Delsarte–Yudin bounds for 54 axes on ℝP² with the soft-core repulsion 1/(1 + (r/0.5)³)

N = 54 undirected axes in ℝ³ act as classical particles. Two at an angle θ have the distance r = sin θ. The energy E sums 1/(1 + (r/0.5)³) over all 1431 pairs, and E₀ is its minimum. Particles may coincide.

Bounds are rounded outwards (lower ones down, upper ones up). Gaps and the slack on the trial come from the printed bounds.

Write 1/(1 + (r/0.5)³) as f(t), with t = cos²θ. The zonal polynomials of ℝP² are P₁ = (3t − 1)/2, P₂ = (35t² − 30t + 3)/8, P₃ = (231t³ − 315t² + 105t − 5)/16, P₄ = (6435t⁴ − 12012t³ + 6930t² − 1260t + 35)/128, P₅ = (46189t⁵ − 109395t⁴ + 90090t³ − 30030t² + 3465t − 63)/256, … By the addition theorem, each structure factor S_k = 1 + (1/27) Σ_pairs P_k(t) is a sum of squares. For h = Σ c_k P_k,
E = 1458 c₀ − 27 h(1) + Σ_pairs (f − h) + 27 Σ_(k≥1) c_k S_k,
so E₀ ≥ 1458 c₀ − 27 h(1) if h ≤ f and c₁, c₂, … ≥ 0. Numerically f = 0.261 + 0.441 P₁ + 0.250 P₂ + 0.0882 P₃ + 0.0101 P₄ − 0.0137 P₅ − 0.0147 P₆ − 0.00985 P₇ + … The negative P₅ term rules out h = f.

Linear programs find h, and interval arithmetic proves h ≤ f. The dual optimum (uncertified) gives a particle w partners at each contact point t, and its first negative S_k shows the least degree worth trying next.
degree | t (w) with w ≥ 0.01 | f(t) | lower bound | next S_k ≤ −0.002 (k ≤ 30) | seconds
1 | 0.321 (53) | 0.183 | 261.2 | S₂ = −19 | 0.05
2 | 0 (23.5), 0.576 (29.5) | 0.111, 0.312 | 318.9 | S₃ = −15 | 0.03
3 | 0.109 (34.2), 0.701 (18.5), 1 (0.27) | 0.129, 0.433, 1 | 343.91 | S₄ = −12 | 0.04
4 | 0 (3.6), 0.099 (27), 0.594 (19.9), 1 (2.5) | 0.111, 0.128, 0.326, 1 | 346.705 | S₇ = −1.9 | 0.05
7 | 0.053 (17.4), 0.137 (13.4), 0.596 (19.6), 1 (2.5) | 0.119, 0.135, 0.327, 1 | 346.723 | S₁₂ = −0.035 | 0.05
12 | 0 (0.02), 0.054 (17.4), 0.138 (13.4), 0.596 (19.6), 1 (2.5) | 0.111, 0.12, 0.135, 0.327, 1 | 346.723 | S₂₀ = −1.5 | 0.06
20 | 0.049 (13.5), 0.085 (6.3), 0.143 (11), 0.596 (19.6), 1 (2.5) | 0.119, 0.125, 0.136, 0.327, 1 | 346.723 | – | 0.07

The best of 300 descents puts the particles on 16 sites, to within r = 0.02: 6 sites holding 4 and 10 sites holding 3. Between sites t runs from 0.014 to 0.689. Its S_k start 0.0030, 0.012, 0.075, 0.44, 13, 1.6, 0.14. Its verified energy gives 346.723 ≤ E₀ ≤ 347.332. Random positions average 373.39, so the correlation energy (the amount that the upper bound saves) is 26.06. Relative to the correlation energy, the gap is 331% at degree 1, 109% at 2, 13% at 3, 2.4% at 4, 2.3% at 7, 2.3% at 12 and 2.3% at 20.

A short certificate is exactly
h = 0.25628 + 0.4222 P₁ + 0.2307 P₂ + 0.0775 P₃ + 0.0133 P₄,
with h ≤ f proved on 22 subintervals. It has h(1) = 0.99998 against f(1) = 1, so E₀ ≥ 346.656. Its slack on the trial is 0.676. From unrounded values, the S_k supply 62.3% of that, including S₁ (5.1%), S₂ (10.7%), S₃ (23.3%) and S₄ (23.2%). The table shares out the rest, assigning the trial's pairs to the nearest local minimum of f − h.
t | P₁, P₂, P₃, P₄ | f | h | pairs | share of slack
0 | −0.5, 0.375, −0.313, 0.273 | 0.11111 | 0.11111 | 228 | 1.2%
0.087 | −0.37, 0.082, 0.119, −0.232 | 0.12533 | 0.12529 | 618 | 9.0%
0.594 | 0.391, −0.309, −0.335, 0.12 | 0.32578 | 0.32574 | 519 | 27.3%
1 | 1, 1, 1, 1 | 1.00000 | 0.99998 | 66 | 0.2%

The same h gives E₀ ≥ 0.12814N² − 0.49999N for every N.
N | lower | trial's sites × occupancy | upper
52 | 320.491 | 2×4 + 14×3 + 1×2 | 321.157
53 | 333.445 | 2×4 + 15×3 | 334.134
54 | 346.656 | 6×4 + 10×3 | 347.332
55 | 360.124 | 5×4 + 11×3 + 1×2 | 360.940
56 | 373.847 | 5×4 + 12×3 | 374.664

Must particles come close? If all pairs have r ≥ r₀, h ≤ f is only needed there, and degree 30 gives E ≥ 346.797 for r₀ = 0.02, E ≥ 347.173 for r₀ = 0.05 and E ≥ 348.326 for r₀ = 0.1. The last exceeds the upper bound, so every ground state has a pair with r < 0.1.